Contact forces on a line: energy bounds for ABC with masses 3 : 1 : 6

Particles on a continuous line, at zero total momentum, have H = Σpᵢ²/2mᵢ − Σgᵢⱼ δ(xᵢ − xⱼ), with ħ = 1, masses m_A = 3, m_B = 1 and m_C = 6, and couplings g_AC = 3, g_BC = 3 and g_AB = 1, 2 or 5. Bound the bottom E of the spectrum of ABC, and test its stability.

Bounds given as decimals are rounded outwards (lower ones down, upper ones up), and decimal values of ε down. Percentages come from the printed numbers.

Pairs. If the kinetic energy is shared out as Σaᵢⱼpᵢⱼ², with pᵢⱼ conjugate to xᵢ − xⱼ, each attractive pair contributes at least −g²/4a. With μ the reduced mass, the naive a = 1/(4μ) drops the pairs' overall motion, and Hall and Post's a = (mᵢ + mⱼ)/(2μΣm) does not. Their optimized version also mixes spectators' momenta into each pᵢⱼ (particles are numbered alphabetically). Percentages are gaps to the best upper bound, relative to its size.
For g_AB = 1, the attractive pairs AB, AC and BC get a = (1/3, 1/8, 7/24) and E ≥ −3/4 − 18 − 54/7 = −741/28 (75%), or a = (4/15, 9/40, 49/120) and E ≥ −15/16 − 10 − 270/49 ≥ −16.45 (8.9%). With p₁₂ = (p₁ − p₂)/2 + (9/28)p₃, p₁₃ = (p₁ − p₃)/2 − (3/14)p₂ and p₂₃ = (p₂ − p₃)/2 − (21/50)p₁, the shares can be a = (0.1541, 0.2421, 0.4595), rounded down, and E ≥ −15.82 (4.7%).
For g_AB = 2, the attractive pairs AB, AC and BC get a = (1/3, 1/8, 7/24) and E ≥ −3 − 18 − 54/7 = −201/7 (61%), or a = (4/15, 9/40, 49/120) and E ≥ −15/4 − 10 − 270/49 ≥ −19.27 (8.2%). With p₁₂ = (p₁ − p₂)/2 + (9/31)p₃, p₁₃ = (p₁ − p₃)/2 − (3/20)p₂ and p₂₃ = (p₂ − p₃)/2 − (3/8)p₁, the shares can be a = (0.27563, 0.23190, 0.38275), rounded down, and E ≥ −19.21 (7.8%).
For g_AB = 5, the attractive pairs AB, AC and BC get a = (1/3, 1/8, 7/24) and E ≥ −75/4 − 18 − 54/7 = −1245/28 (51%), or a = (4/15, 9/40, 49/120) and E ≥ −375/16 − 10 − 270/49 ≥ −38.95 (32%). With p₁₂ = (p₁ − p₂)/2 + (1/4)p₃, p₁₃ = (p₁ − p₃)/2 and p₂₃ = (p₂ − p₃)/2 − (1/4)p₁, the shares can be a = (0.46258, 0.20408, 0.27210), rounded down, and E ≥ −32.81 (11%).

Orderings. Cut space into the orderings of the particles, and split each contact's g into shares y and y′ for the two orderings that meet there. In one ordering, give the particles numbers u that step up by y from left to right. Completing the squares |∂ᵢΨ + 2mᵢuᵢΨ|², with Σmu shifted to 0, absorbs those shares and leaves the energy ε = −2[Σmu² − (Σmu)²/Σm], so E ≥ min ε. One choice is y = g/2. Another is Barta's, 2mᵢuᵢ = −∂ᵢ ln ψ for ψ = exp(−Σκᵢⱼ|xᵢ − xⱼ|) with κ = μg, and then ε is ψ's local energy. Mirror images are counted together.
For g_AB = 1, κ = 3/4 (AB), 6 (AC) and 18/7 (BC).
ordering | ε for y = g/2 | 2mu from ψ | its ε
ABC | −69/4 | −27/4, −51/28, 60/7 | −123/8
ACB | −81/5 | −27/4, 24/7, 93/28 | −789/56
BAC | −261/20 | −93/28, −21/4, 60/7 | −909/56
Halving is limited by ABC, where u = (0, 1/2, 2) and E ≥ −2[97/4 − (25/2)²/10] = −69/4 (14%). Barta's choice is limited by BAC, and gives E ≥ −909/56 (7.5%).
For g_AB = 2, κ = 3/2 (AB), 6 (AC) and 18/7 (BC).
ordering | ε for y = g/2 | 2mu from ψ | its ε
ABC | −129/5 | −15/2, −15/14, 60/7 | −225/14
ACB | −81/5 | −15/2, 24/7, 57/14 | −261/14
BAC | −81/5 | −57/14, −9/2, 60/7 | −249/14
Halving is limited by ABC, where u = (0, 1, 5/2) and E ≥ −2[77/2 − 16²/10] = −129/5 (45%). Barta's choice is limited by ACB, and gives E ≥ −261/14 (4.7%).
For g_AB = 5, κ = 15/4 (AB), 6 (AC) and 18/7 (BC).
ordering | ε for y = g/2 | 2mu from ψ | its ε
ABC | −1281/20 | −39/4, 33/28, 60/7 | −1269/56
ACB | −81/5 | −39/4, 24/7, 177/28 | −2061/56
BAC | −621/20 | −177/28, −9/4, 60/7 | −1509/56
Halving is limited by ABC, where u = (0, 5/2, 4) and E ≥ −2[409/4 − (53/2)²/10] = −1281/20 (117%). Barta's choice is limited by ACB, and gives E ≥ −2061/56 (25%).

Best shares. Maximizing min ε, with y + y′ ≥ g at each contact, is a convex problem, whose solution is rounded here. The last column compares its multipliers with the orderings' probabilities in the best one-term trial state, each rounded so that they add up to 1. For g_AB = 1:
ordering | y | ε | probability
ABC | 0.243, 1.587 | −15.12 | 0.179 / 0.177
ACB | 1.466, 1.413 | −15.11 | 0.444 / 0.457
BAC | 0.757, 1.534 | −15.12 | 0.377 / 0.366
So E ≥ −15.12, and with six decimals in y, E ≥ −15.1103 (0.040%, 0.05 s).
For g_AB = 2:
ordering | y | ε | probability
ABC | 0.752, 1.317 | −17.84 | 0.191 / 0.198
ACB | 1.516, 1.683 | −17.82 | 0.436 / 0.431
BAC | 1.248, 1.484 | −17.82 | 0.373 / 0.371
So E ≥ −17.84, and with six decimals in y, E ≥ −17.8188 (0.039%, 0.01 s).
For g_AB = 5:
ordering | y | ε | probability
ABC | 2.254, 0.451 | −29.64 | 0.220 / 0.243
ACB | 1.733, 2.549 | −29.62 | 0.402 / 0.367
BAC | 2.746, 1.267 | −29.63 | 0.378 / 0.390
So E ≥ −29.64, and with six decimals in y, E ≥ −29.63 (0.51%, 0.01 s).

Upper bounds. The state exp(−Σ c × gap between neighbours) is continuous if each rate c depends only on the two groups that the gap separates, and an ordering then has weight Π1/c, as does its mirror image.
For g_AB = 1, ψ has c = 27/4 (A|BC), 93/28 (B|AC) and 60/7 (C|AB), and the weighted mean of its ε gives E ≤ −15.09. Rates (6.8, 3.3, 8.5) give −15.0984, and a sum of six such terms gives −15.1042 (0.3 s).
For g_AB = 2, ψ has c = 15/2 (A|BC), 57/14 (B|AC) and 60/7 (C|AB), and the weighted mean of its ε gives E ≤ −17.80. Rates (7.5, 4, 8.7) give −17.8082, and a sum of six such terms gives −17.8118 (0.4 s).
For g_AB = 5, ψ has c = 39/4 (A|BC), 177/28 (B|AC) and 60/7 (C|AB), and the weighted mean of its ε gives E ≤ −29.27. Rates (9.8, 6.1, 9.2) give −29.38, and a sum of six such terms gives −29.48 (0.9 s).

Result. The same method bounds the fragments, whose energies are the break-up thresholds. For g_AB = 1, −15.1103 ≤ E ≤ −15.1042. The thresholds obey E(AC) ≥ −9, E(BC) ≥ −27/7 and E(AB) ≥ −3/8, so ABC is stable by at least 6.1. For g_AB = 2, −17.8188 ≤ E ≤ −17.8118. The thresholds obey E(AC) ≥ −9, E(BC) ≥ −27/7 and E(AB) ≥ −3/2, so ABC is stable by at least 8.8. For g_AB = 5, −29.63 ≤ E ≤ −29.48. The thresholds obey E(AB) ≥ −75/8, E(AC) ≥ −9 and E(BC) ≥ −27/7, so ABC is stable by at least 20.